Where Temple's bound loses for ¹A′, ³A′ and ³A″ in LiHeH⁴⁺ (isosceles triangle with apex angle 30°, R = 1.25 bohr)

Two electrons move in the continuum around fixed nuclei: Li and H are each a distance R from He, at an angle of 30°, where R = 1.25. In atomic units Ĥ = h₁ + h₂ + 1/r₁₂, with h = −∇²/2 − 3/r_Li − 2/r_He − 1/r_H. Energies omit the nuclear repulsion, 3/0.6471 + 2/1.25 + 6/1.25 ≈ 11.036. The point group is Cs, with Li at (0.46, 0, 0), He at (−0.76, −0.29, 0) and H at (0.15, 0.57, 0). In each of the sectors ¹A′ (totally symmetric), ³A′ and ³A″ (transforming like z), the levels are E₀ ≤ E₁ ≤ …, with each multiplet counted once. How is a trial function's residual spread over kinetic energy, and what does weighting it gain?

Bounds are rounded outwards (lower ones and ρ down, upper ones up), and gaps and percentages come from the printed numbers. Gaps, w and w·m are rounded up, and shares of ‖r‖² down.

Certified lower bounds on the levels of h include −7.723 (1a′), −4.899 (2a′), −3.638 (3a′), −3.271 (1a″), −2.762 (4a′), −2.003 (2a″) and −1.813 (3a″). Their sums bound the levels of Ĥ, as the repulsion is positive. Bazley's projection, 1/r₁₂ ≥ (Q r₁₂ Q)⁻¹ with Q spanned by the pairs of 38 orbitals, restores part of it:

sector | some low configurations without repulsion | Bazley's E₀ ≥ | Bazley's E₁ ≥
¹A′ | (1a′)² −15.446, 1a′ 2a′ −12.622, 1a′ 3a′ −11.361 | −13.832 | −11.605
³A′ | 1a′ 2a′ −12.622, 1a′ 3a′ −11.361, 1a′ 4a′ −10.485 | −11.814 | −10.487
³A″ | 1a′ 1a″ −10.994, 1a′ 2a″ −9.726, 1a′ 3a″ −9.536 | −10.182 | −9.162

For a normalized ψ of K symmetrized correlated Gaussians, λ = ⟨Ĥ⟩ is an upper bound and r = (Ĥ − λ)ψ is the residual. If λ < ρ ≤ E₁, then (Ĥ − E₀)(Ĥ − ρ) ≥ 0, which gives Temple's E₀ ≥ λ − ‖r‖²/(ρ − λ). Even with half its kinetic energy, h is certified to stay above −12.8. So with T the electrons' kinetic energy and any s > 0, Ĥ + c ≥ (T + s)/2 for c = 25.6 + s/2. Dividing the product by Ĥ + c discounts the residual's short wavelengths, and gives the weighted bound E₀ ≥ λ − μ(ρ + c)/(ρ − λ) for a certified μ ≥ 2⟨r|(T + s)⁻¹|r⟩. Both norms are rounded up far enough to cover the rounding of λ.

Both norms come from m(t) = ⟨r|exp(−tT)|r⟩, in which kinetic energies above about 1/t are damped: ‖r‖² = m(0), and μ must be at least 2∫exp(−st)m(t)dt over t > 0. That integrand is convex, so trapezoids overestimate it, and any μ ≥ Σ w·m will do. The weight w is exp(−st) times the lengths of the intervals beside t, with 2/s for the unbounded one. Each sector's first table has m for several bases, and that sum for the largest, all rounded up. Its second compares some smaller bases' gaps with their error, estimated by the height δ of their λ above the best one.

¹A′ has ρ = −11.605, s = 5 and c = 28.1:

t | m, K = 16 | m, K = 64 | m, K = 256 | w | w·m
0 | 10.2 | 2.08 | 0.389 | 1.00×10⁻⁶ | 3.89×10⁻⁷
1×10⁻⁶ | not computed | not computed | 0.0291 | 5.00×10⁻⁶ | 1.46×10⁻⁷
5×10⁻⁶ | not computed | not computed | 0.00882 | 1.90×10⁻⁵ | 1.68×10⁻⁷
2×10⁻⁵ | not computed | 0.303 | 0.00377 | 9.50×10⁻⁵ | 3.59×10⁻⁷
0.0001 | 3.24 | 0.131 | 0.00144 | 0.000480 | 6.92×10⁻⁷
0.0005 | 1.37 | 0.0408 | 0.000539 | 0.00190 | 1.03×10⁻⁶
0.002 | 0.643 | 0.0140 | 0.000219 | 0.00941 | 2.07×10⁻⁶
0.01 | 0.157 | 0.00358 | 5.75×10⁻⁵ | 0.0457 | 2.63×10⁻⁶
0.05 | 0.0259 | 0.000557 | 7.52×10⁻⁶ | 0.148 | 1.12×10⁻⁶
0.2 | 0.00373 | 6.01×10⁻⁵ | 6.99×10⁻⁷ | 0.203 | 1.42×10⁻⁷

The sum is at most 8.75×10⁻⁶. With μ = 8.75×10⁻⁶ and λ = −13.6868133 the gap is 8.75×10⁻⁶·16.495/2.0818133 ≤ 0.0000694, against Temple's 0.389/2.0818133 ≤ 0.187. So E₀ ∈ [−13.6868827, −13.6868133].

K | λ | δ | ‖r‖² | μ | Temple gap/δ | weighted gap/δ
4 | −13.558 | 0.129 | 26.9 | 0.234 | 107 | 15
8 | −13.643 | 0.0438 | 14.2 | 0.0850 | 159 | 16
16 | −13.676 | 0.0108 | 10.2 | 0.0230 | 456 | 17
32 | −13.6851 | 0.00171 | 5.29 | 0.00427 | 1487 | 20
64 | −13.68658 | 0.000233 | 2.08 | 0.000602 | 4289 | 20

³A′ has ρ = −10.487, s = 5 and c = 28.1:

t | m, K = 16 | m, K = 64 | m, K = 256 | w | w·m
0 | 9.72 | 2.21 | 0.363 | 5.00×10⁻⁶ | 1.82×10⁻⁶
5×10⁻⁶ | not computed | not computed | 0.0105 | 2.00×10⁻⁵ | 2.10×10⁻⁷
2×10⁻⁵ | not computed | 0.338 | 0.00478 | 9.50×10⁻⁵ | 4.55×10⁻⁷
0.0001 | 3.80 | 0.126 | 0.00177 | 0.000480 | 8.50×10⁻⁷
0.0005 | 1.56 | 0.0470 | 0.000679 | 0.00190 | 1.30×10⁻⁶
0.002 | 0.731 | 0.0184 | 0.000311 | 0.00941 | 2.93×10⁻⁶
0.01 | 0.218 | 0.00535 | 8.94×10⁻⁵ | 0.0457 | 4.09×10⁻⁶
0.05 | 0.0334 | 0.000940 | 1.21×10⁻⁵ | 0.148 | 1.80×10⁻⁶
0.2 | 0.00465 | 0.000104 | 1.17×10⁻⁶ | 0.203 | 2.38×10⁻⁷

The sum is at most 1.37×10⁻⁵. With μ = 1.37×10⁻⁵ and λ = −11.787109 the gap is 1.37×10⁻⁵·17.613/1.300109 ≤ 0.000186, against Temple's 0.363/1.300109 ≤ 0.280. So E₀ ∈ [−11.787295, −11.787109].

K | λ | δ | ‖r‖² | μ | Temple gap/δ | weighted gap/δ
2 | −11.356 | 0.431 | 31.5 | 0.655 | 84 | 31
4 | −11.644 | 0.143 | 23.4 | 0.229 | 141 | 24
8 | −11.732 | 0.0551 | 16.0 | 0.0952 | 233 | 24
16 | −11.773 | 0.0141 | 9.72 | 0.0285 | 536 | 28
32 | −11.7846 | 0.00251 | 5.73 | 0.00586 | 1759 | 32

³A″ has ρ = −9.162, s = 5 and c = 28.1:

t | m, K = 16 | m, K = 64 | m, K = 256 | w | w·m
0 | 5.93 | 1.50 | 0.540 | 5.00×10⁻⁶ | 2.70×10⁻⁶
5×10⁻⁶ | not computed | not computed | 0.0321 | 2.00×10⁻⁵ | 6.42×10⁻⁷
2×10⁻⁵ | not computed | 0.231 | 0.0117 | 9.50×10⁻⁵ | 1.12×10⁻⁶
0.0001 | 1.76 | 0.106 | 0.00408 | 0.000480 | 1.96×10⁻⁶
0.0005 | 0.664 | 0.0375 | 0.00165 | 0.00190 | 3.14×10⁻⁶
0.002 | 0.326 | 0.0154 | 0.000803 | 0.00941 | 7.56×10⁻⁶
0.01 | 0.0947 | 0.00461 | 0.000276 | 0.0457 | 1.27×10⁻⁵
0.05 | 0.0215 | 0.000845 | 4.92×10⁻⁵ | 0.148 | 7.29×10⁻⁶
0.2 | 0.00311 | 0.000112 | 5.15×10⁻⁶ | 0.203 | 1.05×10⁻⁶

The sum is at most 3.82×10⁻⁵. With μ = 3.82×10⁻⁵ and λ = −10.153339 the gap is 3.82×10⁻⁵·18.938/0.991339 ≤ 0.000730, against Temple's 0.540/0.991339 ≤ 0.545. So E₀ ∈ [−10.154069, −10.153339].

K | λ | δ | ‖r‖² | μ | Temple gap/δ | weighted gap/δ
1 | −9.447 | 0.706 | 22.4 | 0.997 | 111 | 94
2 | −9.925 | 0.228 | 22.6 | 0.356 | 130 | 39
4 | −10.058 | 0.0953 | 16.3 | 0.143 | 191 | 32
8 | −10.122 | 0.0313 | 9.81 | 0.0471 | 326 | 30

At most 2.72 m(t) of ‖r‖² can lie at kinetic energies T < 1/t, so the rest lies higher. That share is shown for the largest basis, using a lower bound on its ‖r‖². The table also gives the factors by which the error and the two norms fall as K grows, and the enclosure's width relative to the ionization energy (the ion's ground energy, from a separate trial function, less this level's upper bound: −7.707 + 13.686 = 5.979 for ¹A′, −7.707 + 11.787 = 4.080 for ³A′, −7.707 + 10.153 = 2.446 for ³A″).

sector | share of ‖r‖² | K | δ falls by | μ by | ‖r‖² by | width | seconds for the largest basis
¹A′ | 1 − 2.72·0.0291/0.388 ≥ 79% at T > 1000000 | 16 → 64 | 46 | 38 | 4.9 | 0.0012% | 55
³A′ | 1 − 2.72·0.0105/0.362 ≥ 92% at T > 200000 | 8 → 32 | 22 | 16 | 2.8 | 0.0046% | 52
³A″ | 1 − 2.72·0.0321/0.537 ≥ 83% at T > 200000 | 2 → 8 | 7.3 | 7.6 | 2.3 | 0.030% | 81